Two coupled potential curves

(a) A particle on the line with two internal states has H = −d²/dx² + [[V₁, C], [C, V₂]] (ħ²/2m = 1), with V₁ = 4x² + 4x, V₂ = 9x² − x + 2 and C = 2x. Enclose its lowest energy E₀.
(b) As in (a), with V₂ = 9x² − 4x + 2.
(c) As in (a), with V₂ = 9x² − 6x + 2.

Bounds are rounded outwards (lower ones down, upper ones up). Gaps and percentages come from the rounded numbers as printed.

(a) Each channel obeys −d²/dx² ≥ W′ − W² with a W of its own. So with Uᵢ = Vᵢ + Wᵢ′ − Wᵢ², H ≥ E if U₁ > E and (U₁ − E)(U₂ − E) ≥ C² everywhere.

Take W₁ = W₂ = 7x/4 + 11/12, and E = 1/2. Then
  U₁ − E = 15x²/16 + 19x/24 + 59/144 = (15/16)(x + 19/45)² + 131/540
  U₂ − E = 95x²/16 − 101x/24 + 347/144
  (U₁ − E)(U₂ − E) − C² = 1425x⁴/256 + 145x³/192 − 3041x²/1152 + 317x/1728 + 20473/20736 = (1425/256)(x² + 58x/855 − 1/3)² + (4291/4104)(x + 893/4291)² + 224909/695142
so E₀ ≥ 1/2 = 0.5.

Upper bound. Put exp(−a(x − bᵢ)²/2) in channel i, with overlap exp(−a(b₁ − b₂)²/4). For a = 2, b₁ = −1/2 and b₂ = −1/2, the channels' energies are 1 + 1 − 1 = 1 and 1 + 9/4 + 19/4 = 8, and their coupling is −1. So E₀ ≤ 9/2 − √((7/2)² + 1) = 9/2 − √53/2 < 0.86.

So 0.50 ≤ E₀ ≤ 0.86, a gap of 18% of the height above the lower adiabatic curve's minimum (2.01). Numerically (uncertified) E₀ ≈ 0.836. On the same scale the lower bound misses it by 17%, and the upper by 1.2%.

(b) Take W₁ = W₂ = 3x/2 + 3/4, and E = 1/4. Then
  U₁ − E = 7x²/4 + 7x/4 + 11/16 = (7/4)(x + 1/2)² + 1/4
  U₂ − E = 27x²/4 − 25x/4 + 43/16
  (U₁ − E)(U₂ − E) − C² = 189x⁴/16 + 7x³/8 − 179x²/32 + 13x/32 + 473/256 = (189/16)(x² + x/27 − 1/4)² + (8/27)(x + 135/128)² + 1597/2048
so E₀ ≥ 1/4 = 0.25.

Take W₁ = 11x/6 + 1 and W₂ = x, and E = 5/8. Then
  U₁ − E = 23x²/36 + x/3 + 5/24 = (23/36)(x + 6/23)² + 91/552
  U₂ − E = 8x² − 4x + 19/8
  (U₁ − E)(U₂ − E) − C² = 46x⁴/9 + x³/9 − 619x²/288 − x/24 + 95/192 = (46/9)(x² + x/92 − 1/4)² + (1/3636)(x − 101/4)² + 90401x²/223008
so E₀ ≥ 5/8 = 0.625.

For a = 2, b₁ = −1/2 and b₂ = −1/2, the channels' energies are 1 + 1 − 1 = 1 and 1 + 9/4 + 25/4 = 19/2, and their coupling is −1. So E₀ ≤ 21/4 − √((17/4)² + 1) = 21/4 − √305/4 < 0.884.

So 0.625 ≤ E₀ ≤ 0.884, a gap of 13% of the height above the lower adiabatic curve's minimum (2.01). Numerically (uncertified) E₀ ≈ 0.8643. On the same scale the lower bounds 0.250 and 0.625 miss it by 31% and 12%, and the upper by 0.98%.

(c) Take W₁ = W₂ = 4x/3 + 2/3, and E = 0. Then
  U₁ − E = 20x²/9 + 20x/9 + 8/9 = (20/9)(x + 1/2)² + 1/3
  U₂ − E = 65x²/9 − 70x/9 + 26/9
  (U₁ − E)(U₂ − E) − C² = 1300x⁴/81 − 100x³/81 − 76x²/9 − 40x/81 + 208/81 = (x + 1/2)²[(1300/81)(x − 7/13)² + 928/23517] + (9/67)(x − 29/9)²
so E₀ ≥ 0.

Take W₁ = 11x/6 + 1 and W₂ = 3x/2 − 1/2, and E = 3/5. Then
  U₁ − E = 23x²/36 + x/3 + 7/30 = (23/36)(x + 6/23)² + 131/690
  U₂ − E = 27x²/4 − 9x/2 + 53/20
  (U₁ − E)(U₂ − E) − C² = 69x⁴/16 − 5x³/8 − 1607x²/720 − x/6 + 371/600 = (69/16)(x² − 5x/69 − 3/10)² + (85/624)(x − 13/10)² + 5293x²/26910
so E₀ ≥ 3/5 = 0.6.

For a = 2, b₁ = −1/2 and b₂ = −1/2, the channels' energies are 1 + 1 − 1 = 1 and 1 + 9/4 + 29/4 = 21/2, and their coupling is −1. So E₀ ≤ 23/4 − √((19/4)² + 1) = 23/4 − √377/4 < 0.896.

So 0.600 ≤ E₀ ≤ 0.896, a gap of 15% of the height above the lower adiabatic curve's minimum (2.00). Numerically (uncertified) E₀ ≈ 0.8768. On the same scale the lower bounds 0.000 and 0.600 miss it by 44% and 14%, and the upper by 0.96%.